Certified bond orders and spin correlations of a ring of 6 sites in the attractive Hubbard model

The six sites have one orbital each, and the six bonds are 1–2–3–4–5–6 and 1–6. The Hamiltonian is H = −t Σ hᵢⱼ + U Σ nᵢ↑nᵢ↓, where hᵢⱼ = Σσ (c†ᵢσ cⱼσ + h.c.) hops along a bond. Here t = 1 and U = −4, so energies are in units of t.

Consider the lowest state of this finite lattice model with six electrons and total spin S = Sᶻ = 0, or the equal mixture if there are several. We bound its expectation values of four local operators X, such as h₁₂, n₁↑n₁↓ and S₁·S₂. A bond's order is ⟨hᵢⱼ⟩/2.

Bounds are rounded outwards (lower ones down, upper ones up). Ratios and percentages come from the printed numbers.

The one-electron levels are ±2 and ±1 (twice), so six free electrons close a shell below a gap of 2.000. A Lanczos vector of spin 0 over 400 determinants shows that the lowest singlet has ⟨H⟩ ≤ −15.6686, against −14.8363 for the best determinant found, a correlation energy of 0.8323. So that singlet's ⟨X⟩ lies between the least and greatest values over all moments that obey its ceiling on ⟨H⟩, make ⟨A†B⟩ a positive semidefinite matrix, and have ⟨A†Z⟩ = 0 for Z = Σnᵢ − 6 and the total Sᶻ and S⁺. They are also invariant under spin rotations, particle–hole conjugation and the 12 permutations of the sites that preserve H. A and B run over 1, cᵢσ, nᵢ, nᵢ↑nᵢ↓, cᵢ↑cᵢ↓ and the spins Sᵢ and the families below, together with adjoints, spin-rotated images and i ↔ j.

level | added | moments | ⟨H⟩ ≥ | room under the ceiling | room/correlation energy | seconds for all X
1 | nᵢ↓cᵢ↑ on the 6 sites | 18 | −16.1290 | 0.4604 | 55% | 0.2
2 | c†ⱼ↓cᵢ↑cᵢ↓ on the 6 bonds; nᵢcⱼ↑ on the 6 bonds; c†c and cc on all 15 pairs (the D, Q and G conditions) | 57 | −15.8128 | 0.1442 | 17% | 0.6
3 | c†ₖ↓cᵢ↑cᵢ↓ on the 6 pairs i, k two bonds apart; nᵢcₖ↑ on the 6 pairs i, k two bonds apart; Sᶻᵢcⱼ↑ + S⁻ᵢcⱼ↓ on the 6 bonds; the spin-½ parts of c†cc, one factor per site, on the 6 connected triples | 141 | −15.6867 | 0.0181 | 2.2% | 1.2
4 | stationarity conditions, ⟨[H, A†B]⟩ = 0, true of any eigenstate, for A and B of the form cᵢ↑ or nᵢ↓cᵢ↑ | 141 | −15.6862 | 0.0176 | 2.1% | 1.5

Each end of each interval on ⟨X⟩ has its own verified certificate.

X | free electrons | level 1 | level 2 | level 3 | level 4 | symmetry-averaged trial state
h₁₂ | 1.333 | [0.78, 1.26] | [0.89, 1.19] | [0.996, 1.105] | [1.021, 1.083] | 1.056
n₁↑n₁↓ | 0.250 | [0.339, 0.456] | [0.356, 0.429] | [0.3766, 0.4037] | [0.3822, 0.3975] | 0.3889
S₁·S₂ | −0.167 | [−0.25, 0.13] | [−0.094, −0.045] | [−0.0807, −0.0623] | [−0.0734, −0.0696] | −0.0714
S₁·S₃ | 0.000 | [−0.13, 0.25] | [−0.029, 0.013] | [−0.0146, 0.0009] | [−0.0144, 0.0009] | −0.0079

Level 1 proves that the interaction raises ⟨n₁↑n₁↓⟩. Level 2 proves that the interaction raises ⟨S₁·S₂⟩. Stationarity narrows the intervals by 1% for S₁·S₃ up to 79% for S₁·S₂.

A worse trial state raises the ceiling. At level 3 the interval for h₁₂ then grows like this:

ceiling raised by | room | interval | width/√room
0 | 0.0181 | [0.996, 1.105] | 0.81
0.02 | 0.0381 | [0.970, 1.127] | 0.80
0.05 | 0.0681 | [0.940, 1.150] | 0.80
0.3 | 0.3181 | [0.794, 1.240] | 0.79

From the first row to the third, the width goes as the room to the power 0.49, near the ½ expected if the least energy at fixed ⟨X⟩ is quadratic in ⟨X⟩.